The magnetization curve of the spin-(½, 1, ½) Heisenberg three-leg triangular strip

Each cell n ∈ ℤ has spins aₙ, bₙ and cₙ of lengths ½, 1 and ½ (ħ = 1), and

H = H₀ − h Sᶻ_total, with H₀ = Σₙ [aₙ·aₙ₊₁ + bₙ·bₙ₊₁ + cₙ·cₙ₊₁ + 1.5 (aₙ·bₙ + bₙ·cₙ + bₙ·aₙ₊₁ + cₙ·bₙ₊₁)].

Bound M, the ground state's Sᶻ per cell, for h ≥ 0.

Bounds on energies, M and h are rounded outwards (lower ones down, upper ones up). Widths come from the printed bounds.

Let e(h) be the ground-state energy per cell. At h = 3.6, the translates of

K = a₁·a₂ + b₁·b₂ + c₁·c₂ + 0.4 a₁·b₁ + 1.1 a₂·b₂ + 1.1 b₁·c₁ + 0.4 b₂·c₂ + 1.5 b₁·a₂ + 1.5 c₁·b₂ − 0.8 aᶻ₁ − 2.8 aᶻ₂ − 1.8 bᶻ₁ − 1.8 bᶻ₂ − 2.8 cᶻ₁ − 0.8 cᶻ₂

add up to H. The lowest sectors of K begin at −4.832 for total Sᶻ = 0 (36 states), −5.274 for 1 (30), −5.263 for 2 (17) and −4.586 for 3 (6). So e(3.6) ≥ −5.274.

Below, L ≤ e comes in the same way from clusters of up to eight spins, with the best added operator that cancels between translates. These are separate certificates, which are not printed, and L(3.6) = −5.006 improves on the bound from K. A matrix-product state with ⟨H₀⟩ ≤ ε and magnetization m (both rounded safely) gives e ≤ U = ε − hm, rounded up. Reversing all spins shows that M ≥ 0 for h > 0. A ground state at h is a trial state at h′, so (h′ − h)M ≤ U(h) − L(h′), and the best h′ on each side gives the last column. A cluster certificate proves M = 2 for h > 7.014.

h | ε | m | U | L | proved M
0 | −3.4488 | 0 | −3.4488 | −3.537 | within ±0.13
0.6 | −3.4488 | 0 | −3.4488 | −3.539 | 0 to 0.25
1.2 | −3.2622 | 0.1727 | −3.4694 | −3.596 | 0 to 0.53
1.8 | −2.7547 | 0.5 | −3.6547 | −3.787 | 0.09 to 0.71
2.4 | −2.4241 | 0.6666 | −4.0239 | −4.097 | 0.39 to 0.80
3 | −2.4241 | 0.6666 | −4.4239 | −4.501 | 0.54 to 0.98
3.6 | −1.3159 | 1 | −4.9159 | −5.006 | 0.69 to 1.10
4.2 | −1.3159 | 1 | −5.5159 | −5.593 | 0.84 to 1.19
4.8 | −0.4917 | 1.1796 | −6.1537 | −6.226 | 0.95 to 1.40
5.4 | 1.1784 | 1.5 | −6.9216 | −6.992 | 1.15 to 1.60
6 | 1.5365 | 1.5607 | −7.8277 | −7.882 | 1.39 to 1.69
6.6 | 2.3204 | 1.685 | −8.8006 | −8.841 | 1.53 to 1.84
7.2 | 4.5 | 2 | −9.9 | −9.9 | 2

The trial states stay at m ≈ 0 from h = 0 to 0.6, but with U − L up to 0.0902 there, M is held only loosely. The trial state at h = 0 has, averaged over n, ⟨aₙ·aₙ₊₁⟩ = −0.004, ⟨bₙ·bₙ₊₁⟩ = −0.026, ⟨cₙ·cₙ₊₁⟩ = −0.004, ⟨aₙ·bₙ⟩ = −0.569, ⟨bₙ·cₙ⟩ = −0.569, ⟨bₙ·aₙ₊₁⟩ = −0.569 and ⟨cₙ·bₙ₊₁⟩ = −0.569.

The trial states stay at m ≈ 2/3 (1/3 of saturation) from h = 2.4 to 3, but with U − L up to 0.0771 there, M is held only loosely. The trial state at h = 2.4 has, averaged over n, ⟨aᶻₙ⟩ = 0.209, ⟨bᶻₙ⟩ = 0.249, ⟨cᶻₙ⟩ = 0.209, ⟨aₙ·aₙ₊₁⟩ = −0.014, ⟨bₙ·bₙ₊₁⟩ = −0.309, ⟨cₙ·cₙ₊₁⟩ = −0.014, ⟨aₙ·bₙ⟩ = −0.348, ⟨bₙ·cₙ⟩ = −0.348, ⟨bₙ·aₙ₊₁⟩ = −0.348 and ⟨cₙ·bₙ₊₁⟩ = −0.348.

The trial states stay at m ≈ 1 (1/2 of saturation) from h = 3.6 to 4.2, but with U − L up to 0.0901 there, M is held only loosely. The trial state at h = 3.6 has, averaged over n, ⟨aᶻₙ⟩ = 0.405, ⟨bᶻₙ⟩ = 0.190, ⟨cᶻₙ⟩ = 0.405, ⟨aₙ·aₙ₊₁⟩ = 0.175, ⟨bₙ·bₙ₊₁⟩ = −0.886, ⟨cₙ·cₙ₊₁⟩ = 0.175, ⟨aₙ·bₙ⟩ = −0.130, ⟨bₙ·cₙ⟩ = −0.130, ⟨bₙ·aₙ₊₁⟩ = −0.130 and ⟨cₙ·bₙ₊₁⟩ = −0.130.

At h = 3, the rows 2.4 and 3.6 give (−4.097 + 4.4239)/0.6 ≤ M ≤ (−4.4239 + 5.006)/0.6. That interval depends on the cluster (a run of sites in the order a₁, b₁, c₁, a₂, …) as follows.

best of up to three clusters of each length, by the sum of both L | L(2.4) | L(3.6) | M(3) | width, as a part of saturation | time
b₁…a₃ | −4.419 | −5.226 | 0.008 to 1.34 | 67% | 0.2 s
b₁…b₃ | −4.129 | −5.04 | 0.49 to 1.03 | 27% | 1 s
first table (up to 8 spins) | −4.097 | −5.006 | 0.54 to 0.98 | 22% | 4 s

The rounded table can't prove an exactly flat plateau, but it limits how wide one can be. A state of magnetization M has ⟨H₀⟩ ≥ L + hM for every row of the first table. To be a ground state it must lie at or below every trial energy, which is possible only between the fields listed here for chosen values of M.

M | ⟨H₀⟩ ≥ | lowest h | highest h
0 | −3.537 | 0 | (−2.7547 + 3.537)/0.5 ≤ 1.57
2/3 | −2.497 | (−2.497 + 3.2622)/(2/3 − 0.1727) ≥ 1.54 | (−1.3159 + 2.497)/(1 − 2/3) ≤ 3.55
1 | −1.393 | (−1.393 + 2.4241)/(1 − 0.6666) ≥ 3.09 | (−0.4917 + 1.393)/(1.1796 − 1) ≤ 5.02